Heat-bath dynamics of sequences of 3 letters with forbidden neighbours

Each site of an infinite chain holds one of a, b, c. There may be no string cb or cc. A configuration's weight has a factor 2 for each a and 2 for each c. At rate 1 each site is redrawn given all the others. Bound the generator's gap Δ in equilibrium.

All bounds are rounded outwards (lower ones down, upper ones up). The percentage width comes from the printed bounds, as does the percentage after “at least”, which is rounded down.

Minus the generator is H = Σhᵢ, with projectors hᵢ = 1 − (conditional average over site i). In each context, with a dot for that site, the odds of a:b:c are
2:1:2 in a·a b·a
2:1:0 in a·b a·c b·b b·c
Elsewhere its value is forced.
The moves connect all fillings of 2 or more sites, so only constants are invariant.

Path coupling gives Δ ≥ κ if a one-site difference between two copies always heals faster, by κ, than it spreads. The same update rule extends to forbidden configurations, so the copies may pass through those. The difference heals at rate 1, and spreads at the total variation by which it shifts a neighbour's law. When the site beyond is a, b, c, that is:
difference | left | right | worst total
a/b | 2/5, 2/5, 0 | 0, 0, 0 | 2/5
a/c | 2/5, 2/5, 0 | 3/5, 1/3, 1/3 | 1
b/c | 0, 0, 0 | 3/5, 1/3, 1/3 | 3/5
So κ = 1 − 1 = 0, which fails.

On 2 free sites (in parentheses) between fixed ones, the nonzero blocks of H are
a(aa,ab,ac,ba,bb,bc,ca)a (and 1 more with this spectrum): [[18,−3,−6,−3,0,0,−6], [−6,17,−6,0,−5,0,0], [−6,−3,14,0,0,−5,0], [−6,0,0,21,−3,−6,−6], [0,−10,0,−6,22,−6,0], [0,0,−10,−6,−3,19,0], [−6,0,0,−3,0,0,9]]/15, characteristic polynomial x(x − 1)²(x − 2)²(25x² − 50x + 19), eigenvalues 0, (5 − √6)/5, 1 (×2), (5 + √6)/5, 2 (×2)
a(aa,ab,ba,bb,ca)b (and 3 more with this spectrum): [[14,−5,−3,0,−6], [−10,15,0,−5,0], [−6,0,17,−5,−6], [0,−10,−10,20,0], [−6,0,−3,0,9]]/15, characteristic polynomial x(x − 1)(x − 2)(15x² − 30x + 13), eigenvalues 0, (15 − √30)/15, 1, (15 + √30)/15, 2
c(aa,ab,ac)a: [[3,−1,−2], [−2,4,−2], [−2,−1,3]]/5, eigenvalues 0, 1 (×2)
c(aa,ab)b (and 1 more with this spectrum): [[1,−1], [−2,2]]/3, eigenvalues 0, 1

A short certificate, checked exactly, is M = 0.65{h₁,h₂} + 0.35{h₂,h₃} + {h₁,h₃} + ΣᵢΣ_P aᵢ(P) Pᵢ ≥ 0, where h = ΣP, with one projector P for each context:
context | a₁, a₂, a₃ | 1 − Σa
a·a | 0.25, 0.35, 0.12 | 0.28
a·b, b·b | −0.2, 0.8, 0.12 | 0.28
a·c | −0.1, 0.75, 0.07 | 0.28
b·a | 0.25, 0.4, 0.07 | 0.28
b·c | −0.1, 0.6, 0.22 | 0.28
The anticommutators have total weight 1 at each distance up to 2, as in H², and farther terms commute and have products ≥ 0. So the translates of M add up to at most H² − 0.28H, and Δ ≥ 0.28.

The transfer matrix on a, b, c is [[2,1,2], [2,1,2], [2,0,0]]. From (x + 1)x(x − 4) = 0 its top eigenvalue is 4, with left vector (3, 1, 2) and right (2, 2, 1). So P(aa) = 3/10, P(ab) = 3/20, P(ac) = 3/20, P(ba) = 1/10, P(bb) = 1/20, P(bc) = 1/20, P(ca) = 1/5.

Upper bounds. A test function Σₓe^(ikx)uₓ gives Δ ≤ f/S, its Dirichlet form over its variance, per site. Below, [w] is 1 where the string w occurs and 0 elsewhere. For u = [a] − [c] at k = π, f sums probability × rate × |change|² over one direction of each move that contributes: (b→a)a 1/10 × 2/5 × 1; (b→a)b 1/20 × 2/3 × 1; (b→a)c 1/20 × 2/3 × 1; (c→a) 1/5 × 2/5 × 4; (c→b) 1/5 × 1/5 × 1. S is the Fourier sum of the covariances at all distances. The best few distinct bounds from each length of string, with k the best multiple of π/2 or π/3 for each u:
u | mean | covariance at distance 0, 1, … | k | S | f | Δ ≤
[a] | 3/5 | 6/25, −3/50, 3/200 | π | 2/5 | 14/75 | 7/15
[c] | 1/5 | 4/25, −1/25, 1/100 | π | 4/15 | 3/25 | 9/20
[a] − [b] | 2/5 | 16/25, −3/50, 3/200 | π | 4/5 | 41/75 | 41/60
[a] − [c] | 2/5 | 16/25, −21/100, 21/400 | π | 6/5 | 7/15 | 7/18
[ac] | 3/20 | 51/400, −9/400, 3/200 | π | 17/80 | 37/300 | 148/255
[ca] | 1/5 | 4/25, −1/25, 1/100 | π | 4/15 | 3/25 | 9/20
[aca] | 3/20 | 51/400, −9/400, 3/200 | π | 17/80 | 37/300 | 148/255
[cac] | 1/20 | 19/400, −1/400, 1/100 | π | 19/240 | 3/40 | 18/19
Optimizing u on 2, 3, 4, 5, 6 sites (4, 10, 24, 58, 140 parameters, 0.1 s) gives Δ ≤ 0.386, 0.37544, 0.375347, 0.375345, 0.375345 at k = π.

Lower bounds. Let εₘ be the least nonzero level of m consecutive terms with the worst fixed boundary. Terms more than 1 apart commute, so their products are ≥ 0, and ‖h‖ ≤ 1. Squaring the block and adding its translates, as Knabe did, then gives Δ ≥ (mεₘ − 1)/(m − 1). Gosset and Mozgunov's weights j(m + 1 − j) on the terms give (28/27)(ε₆ − 3/28) at m = 6. More flexibly, a semidefinite program makes Σᵢⱼhᵢhⱼ/(m − |i − j|) − γΣhᵢ/m + Y⊗1 − 1⊗Y ≥ 0 on the block, where Y acts on the excited states of m − 1 terms, within each class of strings that they connect. Over all translates Y cancels and only distant products are missing, so H² ≥ γH and Δ ≥ γ.
m | largest matrix | εₘ ≥ | that boundary | Knabe | Gosset–Mozgunov | unknowns in Y | γ | seconds
2 | 7 | 0.5101 | a…a | 0.0202 | 0.0202 | 10 | 0.238 | 0.04
3 | 17 | 0.4546 | a…a | 0.1819 | 0.214 | 87 | 0.3694 | 0.07
4 | 41 | 0.4278 | a…a | 0.237 | 0.271 | 577 | 0.375321 | 0.3
5 | 99 | 0.4128 | a…a | 0.266 | 0.295 | – | not run | 0.02
6 | 239 | 0.4033 | a…a | 0.283 | 0.307 | – | not run | 0.1

What mattered at m = 4. Each version of that inequality is limited by a worst block state (uncertified), whose products at distance 0, 1, … add up to about the best γ, in units of its energy. With Y = 0 it has 15, 34, 35, 16% of its energy on successive terms (averaged over degenerate states), whereas Y forces equal shares.
version | % of its energy in the leading contexts | products by distance | γ
Y = 0 | a·a: 61, b·a: 32, a·c: 3, a·b: 2, the rest: 2 | 1.000, −0.779, 0.029, 0.0001 | 0.250
no products beyond distance 1 | a·a: 61, b·a: 31, a·b: 3, a·c: 2, the rest: 3 | 1.000, −0.700 | 0.300
full | a·a: 64, b·a: 27, a·b: 3, a·c: 3, the rest: 3 | 1.000, −0.654, 0.029, 0.0001 | 0.375321

So 0.375321 ≤ Δ ≤ 0.375345, a width of 0.0064% of the upper bound. The level ε₆ exceeds Δ by at least 7.4%.